A strict-correlation bound on the ground state of four electrons hopping on 12 sites of a square lattice

A finite lattice model has four spin-polarized electrons, at most one per site. The sites are A (0,0), B (1,0), C (2,0), D (3,0), E (0,1), F (1,1), G (2,1), H (3,1), J (0,2), K (1,2), L (2,2), M (3,2):

  A B C D
  E F G H
  J K L M

The Coulomb pair energy 36/r is rounded to w = 36, 25, 18, 16, 13, 12, 11, 10 at squared distances r² = 1, 2, 4, 5, 8, 9, 10, 13. A neutralizing background, −(1/3)Σ_j w_ij, gives the rounded site energies v = A −70, B −85, C −85, D −70, E −81, F −98, G −98, H −81, J −70, K −85, L −85, M −70. With n_i counting the particles on site i, the Hamiltonian is Ĥ = T + Σ v_i n_i + W, where W is the total repulsion and T hops with amplitude −t = −10 along the bonds AB, AE, BC, BF, CD, CG, DH, EF, EJ, FG, FK, GH, GL, HM, JK, KL, LM. E₀ is its lowest eigenvalue.

Bounds are rounded outwards (lower ones down, upper ones up). Gaps come from the printed numbers.

The pair energies are
   B  C  D  E  F  G  H  J  K  L  M
A 36 18 12 36 25 16 11 18 16 13 10
B    36 18 25 36 25 16 16 18 16 13
C       36 16 25 36 25 13 16 18 16
D          11 16 25 36 10 13 16 18
E             36 18 12 36 25 16 11
F                36 18 25 36 25 16
G                   36 16 25 36 25
H                      11 16 25 36
J                         36 18 12
K                            36 18
L                               36

Upper bounds. Without hopping, a best configuration (list of occupied sites) is BEHL, with repulsion 25 + 16 + 16 + 12 + 16 + 25 = 110 and site energy −332, so E₀ ≤ −222. A trial vector from diagonalizing 495 states gives E₀ ≤ −282.00, with ⟨n⟩ = A 0.22, B 0.39, C 0.39, D 0.22, E 0.55, F 0.23, G 0.23, H 0.55, J 0.22, K 0.39, L 0.39, M 0.22. Gaps are relative to the 60.00 that hopping gains.

Lower bounds. For any potential u, Ĥ = (T + Σ (v_i + u_i) n_i) + (W − Σ u_i n_i). The first part describes free fermions, and is at least the sum of its lowest filled levels, which are rounded down here. The second is classical, and is at least its minimum over the 495 configurations.
1. Take u = 0. The filled levels sum to −120.43 − 104.37 − 98.51 − 89.42 = −412.73. The classical minimum is 80, at ADJM. So E₀ ≥ −332.73 (gap 85%).
2. Take u = −v, which leaves bare hopping. The filled levels sum to −30.33 − 20.33 − 16.19 − 7.97 = −74.82. The classical minimum is 110 − 332 = −222, at BEHL (tied with CEHK). So E₀ ≥ −296.82 (gap 25%).
3. Take the mean field of the trial occupations, Σ_{j≠i} w_ij ⟨n_j⟩, rounded and shifted: u = (4, 10, 10, 4, 0, 32, 32, 0, 4, 10, 10, 4). The filled levels sum to −102.39 − 94.34 − 89.30 − 83.98 = −370.01. The classical minimum is 97 − 44 = 53, at ADFM (tied with ADGJ, AGJM and DFJM). So E₀ ≥ −317.01 (gap 58%).
4. Maximize over u, which is Kohn–Sham theory with the strictly correlated functional, and round: u = (0, 14, 14, 0, 9.5, 30, 30, 9.5, 0, 14, 14, 0). The filled levels sum to −100.23 − 90.77 − 86.92 − 78.52 = −356.44. The classical minimum is 107 − 44 = 63, at ADFL (tied with ADGK, BEHL, BGJM, CEHK and CFJM). So E₀ ≥ −293.44 (gap 19%).

Before u is rounded, mixtures of the free ground states and of the classical minima share one density, A 0.26, B 0.37, C 0.37, D 0.26, E 0.48, F 0.26, G 0.26, H 0.48, J 0.26, K 0.37, L 0.37, M 0.26 (uncertified). The determinant of the filled levels is itself a trial state, with energy at most −278.8. The gap of 11.44 has two sources: the trial vector lies 2.38 above step 4's sum of levels and 9.06 above its classical minimum. Eight of the vector's likeliest configurations are
configuration | repulsion W | Σu | W − Σu above its minimum | probability
BEHL | 25 + 16 + 16 + 12 + 16 + 25 = 110 | 47 | 0 | 0.051
CEHK | 16 + 25 + 16 + 12 + 25 + 16 = 110 | 47 | 0 | 0.051
BEHK | 25 + 16 + 18 + 12 + 25 + 16 = 112 | 47 | 2 | 0.039
CEHL | 16 + 25 + 18 + 12 + 16 + 25 = 112 | 47 | 2 | 0.039
ACHK | 18 + 11 + 16 + 25 + 16 + 16 = 102 | 37.5 | 1.5 | 0.026
BDEL | 18 + 25 + 16 + 11 + 16 + 16 = 102 | 37.5 | 1.5 | 0.026
BHJL | 16 + 16 + 16 + 11 + 25 + 18 = 102 | 37.5 | 1.5 | 0.026
CEKM | 16 + 16 + 16 + 25 + 11 + 18 = 102 | 37.5 | 1.5 | 0.026

Changing the hopping, with u optimized anew and each gap relative to that hopping's gain:
t | E₀ ≥, with u = 0 | E₀ ≥, best u | E₀ ≤ | gap
1 | −288.4 | −227.19 | −224.32 | 124%
2 | −291.6 | −234.19 | −228.83 | 78%
8 | −320.8 | −278.52 | −267.75 | 24%
10 | −332.8 | −293.44 | −282.00 | 19%
20 | −401.5 | −368.06 | −355.10 | 9.7%
80 | −847.1 | −816.65 | −802.22 | 2.5%